Error bounds on the valence population of Al in HOAl

HOAl is linear, in the order H–O–Al along z. It has O–H = 0.96 Å and O–Al = 1.69 Å. Ĥ is the Coulomb Hamiltonian of 10 electrons (12 more are frozen) in 9 orbitals: 5σ² 6σ² 2π⁴ 7σ² of Hartree–Fock (RHF) in cc-pVDZ, and the 4 virtual combinations closest to the STO-3G space. Its rounded integrals define a finite-basis problem, not the continuum one. Energies are in mEh, with totals counted from E(RHF) = −317.405 Eh. The Fock levels are 5σ −1291 (78% on O), 6σ −704 (64% on O), 2π −488 (94% on O), 7σ −314 (95% on Al), 3π 229 (94% on Al), 8σ 409 (59% on Al) and 9σ 687 (41% on H). Percentages are uncertified weights of orbitals on atoms and, below, of vectors in excitations i → a of the RHF determinant (only the largest are listed).

ψ is the lowest of 1436 ¹A₁ states (in C₂v), and A is the valence population of Al, the number of electrons in its atomic orbitals. Operators are projected on these states. Atomic orbitals are the valence STO-3G functions, projected on the active orbitals and Löwdin-orthogonalized. Enclose ⟨A⟩ in ψ from the means E, a and standard deviations σ, Δ of Ĥ, A in trial states φ: the normalized Møller–Plesset wavefunctions through a given order. A sharp floor under the second level may be used. Bounds are rounded outwards. Widths are taken from the printed bounds; other table entries, intermediate steps and diagnostics use unrounded values.

As an exception, ratios quoted in the text come from the printed numbers. Bounds on sin θ and the margin after ± are rounded up, and the worst-case cos θ down.

The one-electron matrix of A has the rounded eigenvalues 0 (×5), 1 (×4). Filling the unrounded ones from either end with 5 pairs gives A₋ = 0 ≤ A ≤ A₊ = 8. Shell by shell, RHF gives 2×0.0734 (5σ) + 2×0.1462 (6σ) + 4×0.0585 (2π) + 2×0.9471 (7σ) ≈ 2.567. The determinant's Δ² = 4×0.235² (2π → 3π) + 2×0.231² (6σ → 8σ) + 2×0.192² (5σ → 8σ) + 2×0.163² (6σ → 9σ) + 2×0.129² (5σ → 9σ) + 2×0.104² (7σ → 8σ) ≈ 0.71², and its σ² = 308² is 20% 6σ² → 9σ², 18% 5σ 6σ → 8σ 9σ and 12% 6σ 2π → 3π 9σ. The second ¹A₁ level (89% 2π → 3π), rounded down, is β = 318. A verified Cholesky factorization of Ĥ − β plus a rank-one term proves that only ψ lies below it (this step needs the whole matrix, and is not timed below).

Write ψ = φ cos θ + χ sin θ, with χ ⊥ φ. Any admixture of levels above β adds to the spread of φ's energy, so (Temple, Eckart) tan θ ≤ σ/(β − E), which for order 1 is 118.2/(318 + 50.8): at worst, sin θ = 0.3053 and cos θ = 0.9522. If B ⪰ 0 has mean b in φ, Cauchy–Schwarz gives ⟨B⟩ ≥ ⟨ψ|B|φ⟩²/b ≥ (b cos θ − Δ sin θ)²/b for a positive bracket (Weinhold). Here a = 2.579 and Δ = 0.6629. For B = A the bracket is 2.579×0.9522 − 0.6629×0.3053 = 2.253, so ⟨A⟩ ≥ 2.253²/2.579 ≈ 1.96. For B = 8 − A the bracket is 5.421×0.9522 − 0.6629×0.3053 = 4.959, so ⟨A⟩ ≤ 8 − 4.959²/5.421 ≈ 3.47. Without Δ, the bound a ± (A₊ − A₋) sin θ = 2.579 ± 2.45 is 3.2 times as wide.

The same steps for each trial state, with the milliseconds taken to find it, give:
φ | dimension | ms | E | σ | a | Δ | sin θ ≤ | lower | upper
RHF | 1 | <0.1 | 0.0 | 308 | 2.567 | 0.713 | 0.696 | 0.70 | 5.87
order 1 | 78 | 2 | −50.8 | 118 | 2.579 | 0.663 | 0.306 | 1.96 | 3.47
order 2 | 751 | 3 | −56.9 | 73.5 | 2.618 | 0.677 | 0.193 | 2.27 | 3.07
order 3 | 1380 | 4 | −58.0 | 65.0 | 2.617 | 0.668 | 0.171 | 2.32 | 3.00
order 4 | 1436 | 5 | −58.1 | 67.6 | 2.626 | 0.674 | 0.178 | 2.31 | 3.03
order 6 | 1436 | 7 | −57.9 | 83.6 | 2.628 | 0.674 | 0.217 | 2.22 | 3.17
order 8 | 1436 | 8 | −57.4 | 107 | 2.628 | 0.675 | 0.274 | 2.08 | 3.38

Order 4 has a lower energy than order 3 but a weaker bound on θ. Every interval contains the RHF value, 2.567, so the direction of the correlation shift is not decided. The width at order 3 is 12 times 0.0578, the distance from RHF's 2.5673 to the uncertified true 2.6251.

Diagonalization (uncertified) gives E₀ = −58.85 and ⟨A⟩ = 2.6251, and locates the slack. For some of the trial states, the table compares the bound on sin θ that an exact E₀ would allow with the true value, and then shows what the error χ is made of and how much it changes ⟨A⟩:
φ | E − E₀ | Eckart's √((E − E₀)/(β − E₀)) | true sin θ | χ | unsigned cosine of χ and (A − a)φ | linear term, sin 2θ ⟨χ, Aφ⟩ | ⟨A⟩ − a
order 1 | 8.0 | 0.15 | 0.094 | 50% doubles | 0.36 | 0.044 | 0.046
order 2 | 1.9 | 0.072 | 0.040 | 57% doubles | 0.11 | 0.0061 | 0.0070
order 3 | 0.89 | 0.049 | 0.021 | 40% singles | 0.26 | 0.0075 | 0.0081
order 4 | 0.74 | 0.045 | 0.014 | 37% doubles | 0.10 | −0.0018 | −0.0013
order 6 | 0.96 | 0.051 | 0.013 | 29% quadruples | 0.18 | −0.0031 | −0.0025

At order 2, the bound on sin θ is 4.8 times the truth: it allows for an error only 377 above E₀, while the root-mean-square excitation is 1850. For order 2, (A − a)φ is 96% singles and χ mainly doubles, and taking the two as parallel overstates the linear term 9.1-fold.

With order 3's sin θ ≤ 0.171, the same quantity at some other places is bounded too:
place | range | RHF | a | Δ | lower | upper
H | [0, 2] | 0.73 | 0.74 | 0.627 | 0.52 | 0.99
O | [0, 8] | 6.7 | 6.64 | 0.858 | 6.16 | 6.96

This proves the order H < Al < O.

Varying O–H, with new orbitals, order 3 gives:
O–H | β − E | σ | sin θ ≤ | range | a | Δ | lower | upper
0.80 Å | 385 | 58.7 | 0.151 | [0, 8] | 2.61 | 0.662 | 2.35 | 2.93
0.96 Å | 376 | 65.0 | 0.171 | [0, 8] | 2.62 | 0.668 | 2.32 | 3.00
1.10 Å | 368 | 71.7 | 0.192 | [0, 8] | 2.62 | 0.672 | 2.27 | 3.07
1.30 Å | 281 | 83.3 | 0.284 | [0, 8] | 2.61 | 0.678 | 2.04 | 3.41
1.50 Å | 201 | 97.8 | 0.438 | [0, 8] | 2.59 | 0.684 | 1.59 | 4.15